A bulk donor with Weyl spin–orbit coupling, in a Zeeman field

In effective atomic units, H = ½p² + 0.6σ·p − ½σ_z − 1/r, with Pauli matrices σ. Enclose E, the second level with J_z = L_z + σ_z/2 = 1/2, in the 3D continuum.

Bounds are rounded outwards (lower ones down, upper ones up). Gaps and percentages come from the printed numbers.

Without the attraction, H₀ has the lowest band ½p² − √((0.6p_x)² + (0.6p_y)² + (0.6p_z − 0.5)²). At its minimum the spin lies along the field, and the energy is E₀ = −0.6²/2 − 0.5 = −0.68.

Giving 0.225p² to the attraction puts its second level in this sector, n = 2, at −0.125/0.45. Then the band of H₀ − 0.225p² starts at −0.6²/1.1 − 0.5 = −91/110. Together, E ≥ −1.1051.

To prove E ≥ ε, show that H − ε has at most one negative eigenvalue. For a share t of the kinetic energy, write H − ε = [t(p² + λ²)/2 − 1/r] + W. The bracket is diagonal in the Sturmians, which are Coulomb functions with the common exponent λ and ⟨1/r⟩ = 1, here times i^ℓ. Its entries are tλn − 1, with n = radial nodes + ℓ + 1, so only the first few are negative. If W ≥ 0, then W ≥ WP(PWP)⁻¹PW for any projector P (Aronszajn), and with P on a few Sturmians that leaves a finite matrix.

Now P takes all Sturmians with n ≤ N. The upper bound is Rayleigh–Ritz's in the same shells, with its own λ, and both are checked in interval arithmetic.
N | functions | λ | t | lower | upper | gap/binding | seconds, given λ
2 | 4 | 1 | 0.4 | −1.02 | −0.62 | 2.4 | 0.009
3 | 9 | 1 | 0.31 | −0.916 | −0.774 | 0.85 | 0.01
5 | 25 | 1 | 0.238 | −0.8558 | −0.8396 | 0.097 | 0.01
7 | 49 | 0.8 | 0.29 | −0.84753 | −0.84634 | 0.0071 | 0.01
10 | 100 | 0.8 | 0.29 | −0.8469262 | −0.8469110 | 9.1e-5 | 0.02
14 | 196 | 0.8 | 0.29 | −0.846919322 | −0.846919285 | 2.2e-7 | 0.04
The binding energy obeys 0.166919285 ≤ E₀ − E ≤ 0.166919322, and relative gaps use its lower end. The earlier lower bound falls short of the best upper one by 155% (shared kinetic energy).

Keeping only the lowest angular momenta, at N = 10 and the same λ, with t searched afresh:
max ℓ | its weight in ψ at N = 14 (uncertified) | lower | upper
0 | 0.0678 | −1.19 | −0.62
1 | 0.2735 | −0.945 | −0.792
2 | 0.3856 | −0.905 | −0.824
3 | 0.1956 | −0.870 | −0.835
4 | 0.0601 | −0.8532 | −0.8434

The best Ritz function's moments (uncertified) are ⟨1/r⟩ ≈ 0.320, ⟨r⟩ ≈ 4.40, ⟨σ·p⟩ ≈ −0.731 and ⟨σ_z⟩ ≈ 0.935.

Other levels, bounded the same way:
sector | level | lower | upper | level − E ≥ | ≤
J_z = −1/2 | 1 | −0.90517 | −0.90516 | −0.05826 | −0.05824
J_z = 3/2 | 1 | −0.85983 | −0.85982 | −0.01292 | −0.01290
J_z = −3/2 | 1 | −0.76974 | −0.76973 | 0.07717 | 0.07719
J_z = 1/2 | 1 | −1.29041 | −1.29037 | −0.44350 | −0.44345

Varying the Zeeman field:
Zeeman field | E₀ | binding at least | at most
0 | −0.18 | 0.30447 | 0.30448
0.25 | −0.43 | 0.19412 | 0.19413
0.5 | −0.68 | 0.16691 | 0.16692
1 | −1.18 | 0.14889 | 0.14890
2 | −2.18 | 0.13806 | 0.13807